Which occupied and virtual blocks of T1 and T2 matter: 5 electrons in 6 orbitals of the radical B=[C]O

The radical CH₂BO (SMILES B=[C]O). It lies in the xy plane. Bond lengths in Å: B–C 1.34. We keep 5 electrons in 6 localized ROHF/6-31G orbitals of the doublet, and freeze the other 16. Filled in the mean field: 1 = σ(B–C), 2 = π(B–C). Half filled: 3 = πz(B–C). Empty: 4 = π*(B–C), 5 = πz*(B–C), 6 = σ*(B–C).

H = Σ h_pq E_pq + ½ Σ (pq|rs)(E_pq E_rs − δ_qr E_ps), where E_pq = a_p†a_q + b_p†b_q, and a and b annihilate up and down electrons. Our bounds are for this finite model, defined by these rounded integrals, with h_pq = h_qp, (pq|rs) = (qp|rs) = (rs|pq) and all others zero. All energies are in millihartree.
h11 = −2916, h22 = −2144, h33 = −2022, h44 = −1749, h55 = −1746, h66 = −1545, h12 = −7, h14 = −1, h16 = 214, h24 = 205, h35 = 169, h46 = 2
(11|11) = 686, (11|22) = 503, (11|33) = 479, (11|44) = 467, (11|55) = 468, (11|66) = 627, (22|22) = 458, (22|33) = 399, (22|44) = 429, (22|55) = 400, (22|66) = 480, (33|33) = 419, (33|44) = 386, (33|55) = 417, (33|66) = 460, (44|44) = 445, (44|55) = 408, (44|66) = 473, (55|55) = 443, (55|66) = 473, (66|66) = 616
(12|12) = 78, (13|13) = 72, (14|14) = 27, (15|15) = 28, (16|16) = 120, (23|23) = 17, (24|24) = 119, (25|25) = 12, (26|26) = 30, (34|34) = 11, (35|35) = 118, (36|36) = 29, (45|45) = 17, (46|46) = 43, (56|56) = 43
(11|12) = 3, (11|16) = −75, (11|24) = −58, (11|35) = −47, (11|46) = −1, (22|12) = 2, (22|14) = 1, (22|16) = −53, (22|24) = −63, (22|35) = −46, (22|46) = 1, (33|12) = 2, (33|16) = −38, (33|24) = −40, (33|35) = −38, (44|12) = 1, (44|16) = −19, (44|24) = −13, (44|35) = −6, (55|12) = 2, (55|16) = −26, (55|24) = −22, (55|35) = −13, (66|12) = 4, (66|16) = −54, (66|24) = −34, (66|35) = −23
(12|14) = −13, (12|24) = 1, (12|26) = −6, (12|46) = 52, (13|15) = −13, (13|56) = 50, (14|16) = −2, (14|24) = −2, (14|26) = 27, (14|35) = −2, (14|46) = −2, (15|36) = 26, (15|56) = −5, (16|24) = 90, (16|26) = 2, (16|35) = 88, (23|25) = −4, (23|34) = −2, (23|45) = 15, (24|26) = 2, (24|35) = 94, (25|34) = 12, (26|35) = 2, (26|46) = 2, (34|45) = 2, (36|56) = 4

We want the energy E of the lowest doublet to within 0.4, using only some blocks of the three-index conditions. A block takes each factor from one class of the mean field's orbitals: occupied (o), {1,2}; singly occupied (s), {3}; virtual (v), {4,5,6}. The variational 2-RDM (two-electron reduced density matrix) lower bound, or bootstrap, is a semidefinite program. Its unknowns are the one- and two-body moments (expectation values), and it minimizes ⟨H⟩ under conditions that the true state meets. The moments that it finds, the minimizer, need not be those of any state. They can be taken real, and averaged over spin rotations and the changes of orbitals' signs that leave H unchanged. For an open shell, averaging over rotations makes the program smaller but the bound weaker. We start with the sum rules ⟨N⟩ = 5, ⟨E_pq N⟩ = 5⟨E_pq⟩ and ⟨S²⟩ = ¾, and with ⟨O†O⟩ ≥ 0 for every O that removes two electrons (the P condition), adds two (Q) or moves one (G). At each step we try further conditions, shortlist them, and from that list keep the cheapest that meets the target, or else the cheapest that gains at least three quarters as much as the best. A new block can be a matrix of its own, or share one with other blocks, which adds the entries between them. If it joins the last matrix that we kept, we count only the rise in cost.

For orbital 1, say, α1 = a1†a1, β1 = b1†b1, α1′ = 1 − α1, n1 = E11, m1 = 2 − n1, q1 = n1 − 1, S1 is its spin, and z1 projects on zero occupation. A configuration lists the number of electrons in each orbital. The upper bound comes from a trial state, here the lowest doublet eigenvector, at −7530.625. Its main configurations, with their weights rounded down, are 221000 95.4%, 201200 1.7%, 210110 1.5%, 111101 0.50%, 120011 0.25%, 021002 0.16%. Numbers are computed in floating point unless they are called proved. Proved bounds are rounded outwards. Unproved energies and gains can be off by 1 in their last digit, as we round them so that they add up. Working uses the printed numbers, an expectation value given without working uses the unrounded moments, and a 0 may be a small number rounded.

Step 1. P, Q and G give −7538.276, which leaves a gap of 7.651. We show a few of the moments, rounded, in units of 10⁻⁴. We mostly pick ones that differ a lot from the trial state's, or that a test below depends on.
moment | meaning | trial state | minimizer
m2 | holes in π(B–C) | 597 | 868
q3 | excess electrons in πz(B–C) | −189 | −46
z1 | σ(B–C) empty | 23 | 70
m1n5 | holes in σ(B–C) times electrons in πz*(B–C) | 43 | 168
m1n6 | holes in σ(B–C) times electrons in σ*(B–C) | 150 | 243
E21E64 | electrons from σ(B–C) to π(B–C) and from π*(B–C) to σ*(B–C) | −281 | −380
E42E53 | electrons from π(B–C) to π*(B–C) and from πz(B–C) to πz*(B–C) | −1693 | −2113
Against the trial state, the minimizer changes the terms of H that move no electrons by +10.79. Among the others, it saves most on moving two electrons from π(B–C) and πz(B–C) to π*(B–C) and πz*(B–C) (−8.11), then two electrons from σ(B–C) and πz(B–C) to πz*(B–C) and σ*(B–C) (−3.22).

To find the numbered tests, we scan thousands of simple three-index inequalities at the minimizer, and pick a few that it breaks, favouring short ones with a large estimated gain.

Erdahl's T2 condition is ⟨O†O + OO†⟩ ≥ 0 for any sum O of products of a creator followed by two annihilators. The three-body terms cancel.
(1) This tests the amplitude for moving two electrons from σ(B–C) and π*(B–C) to π(B–C) and σ*(B–C) with the T2 operators u = b1†a1a6 and v = b2†a1a4, writing (u,v) for ⟨u†v + vu†⟩.
(u,u) = ⟨α1β1′α6 + α1′β1α6′⟩ = ⟨α1′ − α1′β1′ − α1′α6 + β1′α6⟩ = 85 − 70 − 68 + 53 = 0
(v,v) = ⟨α1β2′α4 + α1′β2α4′⟩ = ⟨α1′ − α1′β2′ − α1′α4 + β2′α4⟩ = 85 − 59 − 28 + 245 = 243
(u,v) = ⟨−a6†b2†b1a4⟩ = 67
For O = 5u − v, (O,O) = 25(0) + 243 − 10(67) = −427, which is impossible. The trial state gives 141.

T1 is like T2, but for products of three annihilators.
(2) This tests the amplitude for moving a pair from πz*(B–C) to σ*(B–C) with the T1 operators u = a1a6b6, v = a1a5b5 and w = a1a3b3.
(u,u) = ⟨α1α6β6 + α1′α6′β6′⟩ = ⟨α1′ − α1′α6 − α1′β6 + α6β6⟩ = 85 − 68 − 53 + 28 = −8, which is already impossible
(v,v) = ⟨α1α5β5 + α1′α5′β5′⟩ = ⟨α1′ − α1′α5 − α1′β5 + α5β5⟩ = 85 − 39 − 45 + 32 = 33
(w,w) = ⟨α1α3β3 + α1′α3′β3′⟩ = ⟨α1′ − α1′α3 − α1′β3 + α3β3⟩ = 85 − 29 − 16 + 105 = 145
(u,v) = ⟨a6†b6†b5a5⟩ = 20
(u,w) = ⟨a6†b6†b3a3⟩ = 2
(v,w) = ⟨a5†b5†b3a3⟩ = −41
For O = 5u − 2v − w, (O,O) = 25(−8) + 4(33) + 145 − 20(20) − 10(2) + 4(−41) = −507, which is impossible. The trial state gives 206.

A condition's cost is its number of Lagrange multipliers: one for an equation or inequality, and r(r + 1)/2 for each spin block with r rows, which makes 2034 for P, Q and G. Its least eigenvalue is that of its matrix at the current minimizer, in the moments' units, with a row for each distinct product of operators. Its gain is the rise in the bound when we add it and solve again.
condition | cost | least eigenvalue | gain
T1 on ooo | 3 | 9379 | 0.000
T1 on oos | 11 | 4754 | 0.000
T1 on oov | 84 | −13 | 0.061
T1 on oss | 3 | 122 | 0.000
T1 on osv | 99 | −5.8 | 0.001
T1 on ovv | 192 | −21 | 0.410
T1 on ssv | 6 | 32 | 0.000
T1 on svv | 51 | 4694 | 0.000
T1 on vvv | 37 | 9464 | 0.000
T2 on o†oo | 39 | −22 | 0.226
T2 on o†os | 46 | −6.4 | 0.036
T2 on o†ov | 378 | −27 | 0.584
T2 on o†ss | 3 | 111 | 0.000
T2 on o†sv | 99 | 4692 | 0.000
T2 on o†vv | 192 | 9429 | 0.000
T2 on s†oo | 11 | 4743 | 0.000
T2 on s†os | 13 | 4857 | 0.000
T2 on s†ov | 99 | −17 | 0.077
T2 on s†ss | 1 | 4977 | 0.000
T2 on s†sv | 27 | 4789 | 0.000
T2 on s†vv | 51 | 4745 | 0.000
T2 on v†oo | 84 | 9363 | 0.000
T2 on v†os | 99 | 4737 | 0.000
T2 on v†ov | 837 | −26 | 0.713
T2 on v†ss | 6 | 123 | 0.000
T2 on v†sv | 216 | −24 | 0.102
T2 on v†vv | 423 | −19 | 0.197
We keep T2 on o†ov, and the gap falls to 7.067.

Step 2.
moment | meaning | trial state | minimizer
m2 | holes in π(B–C) | 597 | 826
m1n6 | holes in σ(B–C) times electrons in σ*(B–C) | 150 | 235
S3·S4 | spin correlation of πz(B–C) and π*(B–C) | −6 | 77
S5·S6 | spin correlation of πz*(B–C) and σ*(B–C) | −12 | −44
E42E53 | electrons from π(B–C) to π*(B–C) and from πz(B–C) to πz*(B–C) | −1693 | −2091

(3) This tests the spins and occupations of π*(B–C), πz*(B–C) and σ*(B–C) with the T2 operators u = b6†a4a6, v = b1†a1a4 and w = b5†a4a5.
(u,u) = ⟨α4α6β6′ + α4′α6′β6⟩ = ⟨β6 + α4α6 − α4β6 − α6β6⟩ = 67 + 6 − 35 − 27 = 11
(v,v) = ⟨α1β1′α4 + α1′β1α4′⟩ = ⟨α1′ − α1′β1′ − α1′α4 + β1′α4⟩ = 91 − 60 − 25 + 35 = 41
(w,w) = ⟨α4α5β5′ + α4′α5′β5⟩ = ⟨β5 + α4α5 − α4β5 − α5β5⟩ = 123 + 37 − 94 − 26 = 40
(u,v) = ⟨a1†b6†b1a6⟩ = 16
(u,w) = ⟨−a5†b6†b5a6⟩ = −29
(v,w) = ⟨a1†b5†b1a5⟩ = 1
For O = 2u − v + w, (O,O) = 4(11) + 41 + 40 − 4(16) + 4(−29) − 2(1) = −57, which is impossible. The trial state gives 76.

(4) This tests the amplitude for moving a pair from σ(B–C) to πz*(B–C) with the T1 operators u = a1b1a6, v = a3b3a6 and w = a5b5a6.
(u,u) = ⟨α1β1α6 + α1′β1′α6′⟩ = ⟨α6 + α1′β1′ − α1′α6 − β1′α6⟩ = 67 + 60 − 67 − 51 = 9
(v,v) = ⟨α3β3α6 + α3′β3′α6′⟩ = ⟨1 − α3 − β3 − α6 + α3β3 + α3α6 + β3α6⟩ = 10000 − 4971 − 4971 − 67 + 84 + 31 + 18 = 124
(w,w) = ⟨α5β5α6 + α5′β5′α6′⟩ = ⟨1 − α5 − β5 − α6 + α5β5 + α5α6 + β5α6⟩ = 10000 − 123 − 123 − 67 + 26 + 9 + 38 = 9760
(u,v) = ⟨a3†b3†b1a1⟩ = −46
(u,w) = ⟨a5†b5†b1a1⟩ = −338
(v,w) = ⟨a5†b5†b3a3⟩ = −28
For O = 20u + 7v + w, (O,O) = 400(9) + 49(124) + 9760 + 280(−46) + 40(−338) + 14(−28) = −7356, which is impossible. The trial state gives 14128.

From here on we list a block on its own only if its least eigenvalue is negative, and among the six lowest for single blocks. We try only a few shared matrices: up to five that add a block to the last matrix that we kept and, from step 3, up to two that pair new blocks of the other type, T1 or T2. Where there are more to choose from, we compare their least eigenvalues, and favour low ones. We solve with 31 conditions, and list 11.
condition | cost | least eigenvalue | gain
T1 on osv | 99 | −21 | 0.013
T1 on ovv | 192 | −9.8 | 0.095
T2 on s†ov | 99 | −11 | 0.028
T2 on v†ov | 837 | −25 | 0.820
T2 on v†sv | 216 | −24 | 0.078
T2 on v†vv | 423 | −16 | 0.197
T2 on o†ov and s†ov in one matrix | 459 | −12 | 0.082
T2 on o†ov and v†os in one matrix | 459 | −9.2 | 0.285
T2 on o†ov and v†ov in one matrix | 1917 | −26 | 0.945
T2 on o†ov and v†sv in one matrix | 756 | −25 | 0.086
T2 on o†ov and v†vv in one matrix | 1179 | −20 | 1.049
We keep T2 on v†ov, and the gap falls to 6.247.

Step 3.
moment | meaning | trial state | minimizer
m2 | holes in π(B–C) | 597 | 804
q3 | excess electrons in πz(B–C) | −189 | −93
m1n6 | holes in σ(B–C) times electrons in σ*(B–C) | 150 | 211
n5n6 | electrons in πz*(B–C) times electrons in σ*(B–C) | 30 | 98
E42E53 | electrons from π(B–C) to π*(B–C) and from πz(B–C) to πz*(B–C) | −1693 | −2070

(5) This tests the amplitude for moving two electrons from π(B–C) and πz(B–C) to π*(B–C) and πz*(B–C) with the T2 operators u = b6†a4a5, v = b5†a4a6 and w = b6†a2a3.
(u,u) = ⟨α4α5β6′ + α4′α5′β6⟩ = ⟨β6 + α4α5 − α4β6 − α5β6⟩ = 65 + 41 − 35 − 35 = 36
(v,v) = ⟨α4β5′α6 + α4′β5α6′⟩ = ⟨β5 − α4β5 + α4α6 − β5α6⟩ = 119 − 80 + 3 − 35 = 7
(w,w) = ⟨α2α3β6′ + α2′α3′β6⟩ = ⟨α3 − α2′α3 + α2′β6 − α3β6⟩ = 4953 − 190 + 32 − 18 = 4777
(u,v) = ⟨−a6†b6†b5a5⟩ = −18
(u,w) = ⟨a4†a5†a3a2⟩ = −440
(v,w) = 0
For O = 11u + 8v + w, (O,O) = 121(36) + 64(7) + 4777 + 176(−18) + 22(−440) + 16(0) = −3267, which is impossible. The trial state gives 4355.

(6) This tests the amplitude for moving a pair from πz*(B–C) to σ*(B–C) with the T1 operators u = a1a6b6 and v = a1a5b5.
(u,u) = ⟨α1α6β6 + α1′α6′β6′⟩ = ⟨α1′ − α1′α6 − α1′β6 + α6β6⟩ = 82 − 62 − 43 + 22 = −1, which is already impossible
(v,v) = ⟨α1α5β5 + α1′α5′β5′⟩ = ⟨α1′ − α1′α5 − α1′β5 + α5β5⟩ = 82 − 36 − 40 + 24 = 30
(u,v) = ⟨a6†b6†b5a5⟩ = 18
For O = 3u − v, (O,O) = 9(−1) + 30 − 6(18) = −87, which is impossible. The trial state gives 59.

We solve with 32 conditions, and list 11.
condition | cost | least eigenvalue | gain
T1 on ovv | 192 | −11 | 0.278
T2 on s†ov | 99 | −14 | 0.069
T2 on v†sv | 216 | −3.9 | 0.007
T2 on v†vv | 423 | −2.0 | 0.004
T2 on v†ov and o†oo in one matrix | 363 | −8.0 | 0.368
T2 on v†ov and o†vv in one matrix | 948 | −10 | 0.851
T2 on v†ov and s†ov in one matrix | 639 | −17 | 0.244
T2 on v†ov and s†vv in one matrix | 429 | −14 | 0.488
T2 on v†ov and v†sv in one matrix | 1026 | −16 | 0.526
T1 on osv and ovv in one matrix | 543 | −20 | 0.299
T1 on oos and ovv in one matrix | 281 | −13 | 0.316
The last addition has raised the gain of T1 on ovv from 0.095 to 0.278. We keep T2 on v†ov and o†vv in one matrix, and the gap falls to 5.396.

Step 4.
moment | meaning | trial state | minimizer
m2 | holes in π(B–C) | 597 | 809
q3 | excess electrons in πz(B–C) | −189 | −89
m1n6 | holes in σ(B–C) times electrons in σ*(B–C) | 150 | 200
m1q3 | holes in σ(B–C) times excess electrons in πz(B–C) | −29 | −70
E42E53 | electrons from π(B–C) to π*(B–C) and from πz(B–C) to πz*(B–C) | −1693 | −2019
Against the trial state, the minimizer changes the terms of H that move no electrons by +8.44. Among the others, it saves most on moving two electrons from π(B–C) and πz(B–C) to π*(B–C) and πz*(B–C) (−5.87), then two electrons from σ(B–C) and πz(B–C) to πz*(B–C) and σ*(B–C) (−2.46).

(7) This tests the spins and occupations of σ(B–C), πz(B–C) and σ*(B–C) with the T2 operators u = a3†a1a6, v = b1†a1b5 and w = b3†b1a6.
(u,u) = ⟨α1α3′α6 + α1′α3α6′⟩ = ⟨α6 + α1′α3 − α1′α6 − α3α6⟩ = 66 + 31 − 61 − 37 = −1, which is already impossible
(v,v) = ⟨α1β1′β5 + α1′β1β5′⟩ = ⟨α1′ − α1′β1′ − α1′β5 + β1′β5⟩ = 78 − 44 − 40 + 30 = 24
(w,w) = ⟨β1β3′α6 + β1′β3α6′⟩ = ⟨α6 + β1′β3 − β1′α6 − β3α6⟩ = 66 + 31 − 39 − 20 = 38
(u,v) = ⟨a3†b5†b1a6⟩ = −9
(u,w) = ⟨a1†b3†b1a3⟩ = 19
(v,w) = 0
For O = 3u + v − w, (O,O) = 9(−1) + 24 + 38 + 6(−9) − 6(19) − 2(0) = −115, which is impossible. The trial state gives 151.

We solve with 31 conditions, and list 10.
condition | cost | least eigenvalue | gain
T1 on ovv | 192 | −8.0 | 0.151
T2 on s†ov | 99 | −17 | 0.080
T2 on v†sv | 216 | −0.87 | 0.000
T2 on v†ov, o†vv and o†oo in one matrix | 519 | −8.4 | 0.199
T2 on v†ov, o†vv and o†os in one matrix | 574 | −8.8 | 0.194
T2 on v†ov, o†vv and s†ov in one matrix | 891 | −23 | 0.246
T2 on v†ov, o†vv and s†sv in one matrix | 423 | −9.8 | 0.238
T2 on v†ov, o†vv and v†sv in one matrix | 1404 | −20 | 0.583
T1 on osv and ovv in one matrix | 543 | −13 | 0.180
T1 on oov and osv in one matrix | 345 | −10 | 0.086
We keep T2 on v†ov, o†vv and v†sv in one matrix, and the gap falls to 4.813.

Step 5.
moment | meaning | trial state | minimizer
m2 | holes in π(B–C) | 597 | 831
q3 | excess electrons in πz(B–C) | −189 | −73
m1n6 | holes in σ(B–C) times electrons in σ*(B–C) | 150 | 189
E64² | a pair from π*(B–C) to σ*(B–C) | 47 | 53
E42E53 | electrons from π(B–C) to π*(B–C) and from πz(B–C) to πz*(B–C) | −1693 | −2000

(8) This tests the amplitude for moving a pair from π*(B–C) to σ*(B–C) with the T1 operators u = a1a6b6 and v = a1a4b4.
(u,u) = ⟨α1α6β6 + α1′α6′β6′⟩ = ⟨α1′ − α1′α6 − α1′β6 + α6β6⟩ = 72 − 59 − 36 + 22 = −1, which is already impossible
(v,v) = ⟨α1α4β4 + α1′α4′β4′⟩ = ⟨α1′ − α1′α4 − α1′β4 + α4β4⟩ = 72 − 17 − 26 + 191 = 220
(u,v) = ⟨a6†b6†b4a4⟩ = 26
For O = 9u − v, (O,O) = 81(−1) + 220 − 18(26) = −329, which is impossible. The trial state gives 376.

We solve with 30 conditions, and list 9.
condition | cost | least eigenvalue | gain
T1 on ovv | 192 | −6.8 | 0.136
T2 on s†ov | 99 | −7.3 | 0.037
T2 on v†ov, o†vv, v†sv and o†sv in one matrix | 1161 | −28 | 0.264
T2 on v†ov, o†vv, v†sv and s†ov in one matrix | 1161 | −16 | 0.309
T2 on v†ov, o†vv, v†sv and s†sv in one matrix | 558 | −14 | 0.281
T2 on v†ov, o†vv, v†sv and v†os in one matrix | 1161 | −14 | 0.213
T2 on v†ov, o†vv, v†sv and v†ss in one matrix | 222 | −18 | 0.068
T1 on oss and ovv in one matrix | 231 | −7.9 | 0.187
T1 on oov and ovv in one matrix | 510 | −7.0 | 0.147
We keep T2 on v†ov, o†vv, v†sv and s†sv in one matrix, and the gap falls to 4.532.

Step 6.
moment | meaning | trial state | minimizer
m2 | holes in π(B–C) | 597 | 810
q3 | excess electrons in πz(B–C) | −189 | −94
m1n6 | holes in σ(B–C) times electrons in σ*(B–C) | 150 | 184
E65² | a pair from πz*(B–C) to σ*(B–C) | 18 | 30
E42E53 | electrons from π(B–C) to π*(B–C) and from πz(B–C) to πz*(B–C) | −1693 | −2027

(9) This tests the amplitude for moving a pair from πz*(B–C) to σ*(B–C) with the T1 operators u = a1a6b6, v = a1a5b5 and w = a1a4b4.
(u,u) = ⟨α1α6β6 + α1′α6′β6′⟩ = ⟨α1′ − α1′α6 − α1′β6 + α6β6⟩ = 69 − 58 − 35 + 22 = −2, which is already impossible
(v,v) = ⟨α1α5β5 + α1′α5′β5′⟩ = ⟨α1′ − α1′α5 − α1′β5 + α5β5⟩ = 69 − 22 − 30 + 25 = 42
(w,w) = ⟨α1α4β4 + α1′α4′β4′⟩ = ⟨α1′ − α1′α4 − α1′β4 + α4β4⟩ = 69 − 18 − 27 + 185 = 209
(u,v) = ⟨a6†b6†b5a5⟩ = 15
(u,w) = ⟨a6†b6†b4a4⟩ = 27
(v,w) = ⟨a5†b5†b4a4⟩ = 28
For O = 10u − 2v − w, (O,O) = 100(−2) + 4(42) + 209 − 40(15) − 20(27) + 4(28) = −851, which is impossible. The trial state gives 384.

We solve with 29 conditions, and list 10.
condition | cost | least eigenvalue | gain
T1 on osv | 99 | −13 | 0.004
T1 on ovv | 192 | −7.6 | 0.157
T2 on s†ov | 99 | −9.8 | 0.059
T2 on v†ov, o†vv, v†sv, s†sv and o†os in one matrix | 814 | −17 | 0.160
T2 on v†ov, o†vv, v†sv, s†sv and o†sv in one matrix | 1251 | −27 | 0.237
T2 on v†ov, o†vv, v†sv, s†sv and s†ov in one matrix | 1251 | −11 | 0.234
T2 on v†ov, o†vv, v†sv, s†sv and v†os in one matrix | 1251 | −12 | 0.152
T2 on v†ov, o†vv, v†sv, s†sv and v†ss in one matrix | 240 | −16 | 0.078
T1 on osv and svv in one matrix | 276 | −45 | 0.058
T1 on oos and osv in one matrix | 164 | −45 | 0.058
We keep T2 on v†ov, o†vv, v†sv, s†sv and o†sv in one matrix, and the gap falls to 4.295.

Step 7.
moment | meaning | trial state | minimizer
m2 | holes in π(B–C) | 597 | 802
q3 | excess electrons in πz(B–C) | −189 | −92
m1n6 | holes in σ(B–C) times electrons in σ*(B–C) | 150 | 183
S1·S3 | spin correlation of σ(B–C) and πz(B–C) | −2 | −23
E42E53 | electrons from π(B–C) to π*(B–C) and from πz(B–C) to πz*(B–C) | −1693 | −2033
Against the trial state, the minimizer changes the terms of H that move no electrons by +6.89. Among the others, it saves most on moving two electrons from π(B–C) and πz(B–C) to π*(B–C) and πz*(B–C) (−5.86).

(10) This tests the spins and occupations of σ(B–C), πz(B–C) and σ*(B–C) with the T2 operators u = a3†a1a6, v = b3†a1b6 and w = b3†b1a6.
(u,u) = ⟨α1α3′α6 + α1′α3α6′⟩ = ⟨α6 + α1′α3 − α1′α6 − α3α6⟩ = 64 + 28 − 57 − 32 = 3
(v,v) = ⟨α1β3′β6 + α1′β3β6′⟩ = ⟨β6 + α1′β3 − α1′β6 − β3β6⟩ = 64 + 13 − 34 − 32 = 11
(w,w) = ⟨β1β3′α6 + β1′β3α6′⟩ = ⟨α6 + β1′β3 − β1′α6 − β3α6⟩ = 64 + 28 − 34 − 30 = 28
(u,v) = ⟨a3†b6†b3a6⟩ = −2
(u,w) = ⟨a1†b3†b1a3⟩ = 16
(v,w) = ⟨−a1†b6†b1a6⟩ = −23
For O = u − v − w, (O,O) = 3 + 11 + 28 − 2(−2) − 2(16) + 2(−23) = −32, which is impossible. The trial state gives 32.

We solve with 28 conditions, and list 10.
condition | cost | least eigenvalue | gain
T1 on osv | 99 | −6.9 | 0.001
T1 on ovv | 192 | −7.4 | 0.163
T2 on s†ov | 99 | −11 | 0.080
T2 on v†ov, o†vv, v†sv, s†sv, o†sv and o†oo in one matrix | 843 | −8.7 | 0.173
T2 on v†ov, o†vv, v†sv, s†sv, o†sv and o†os in one matrix | 934 | −28 | 0.212
T2 on v†ov, o†vv, v†sv, s†sv, o†sv and s†ov in one matrix | 1431 | −13 | 0.223
T2 on v†ov, o†vv, v†sv, s†sv, o†sv and s†vv in one matrix | 987 | −7.7 | 0.379
T2 on v†ov, o†vv, v†sv, s†sv, o†sv and v†ss in one matrix | 276 | −35 | 0.049
T1 on osv and svv in one matrix | 276 | −30 | 0.022
T1 on oos and osv in one matrix | 164 | −30 | 0.022
We keep T2 on v†ov, o†vv, v†sv, s†sv, o†sv and s†vv in one matrix, and the gap falls to 3.916.

We stop here, at our limit of seven steps.

T2′ extends T2 by letting each of its two squares add its own single annihilators, on any of the same orbitals, to O.
These seven additions cost 6363, and fall short of the target. Leaving out each matrix in turn would lose 0.620 and 3.151. For comparison, P, Q and G would leave 4.399 with all of T1 at a cost of 2695, or 0.545 with all of T2′ at a cost of 30201.

For the member of the multiplet with Sz = S, which S₊ annihilates, instead of the average over rotations, P, Q and G alone would cost 5772 and leave an energy gap of 3.052.

For the conditions that we kept, the Lagrange multipliers write H as a constant plus terms with nonnegative expectation values (a sum-of-squares certificate, too long to print). Rounding them and the trial state, checking in exact arithmetic and rounding the result outwards proves −7534.541 ≤ E ≤ −7530.624.
Evaluating the certificate in the trial state shows where the remaining gap is, rounded so as to add up: 0.501 in P, 0.254 in Q, 1.343 in G, 0.276 in T2 on o†ov and 1.542 in T2 on v†ov, o†vv, v†sv, s†sv, o†sv and s†vv in one matrix.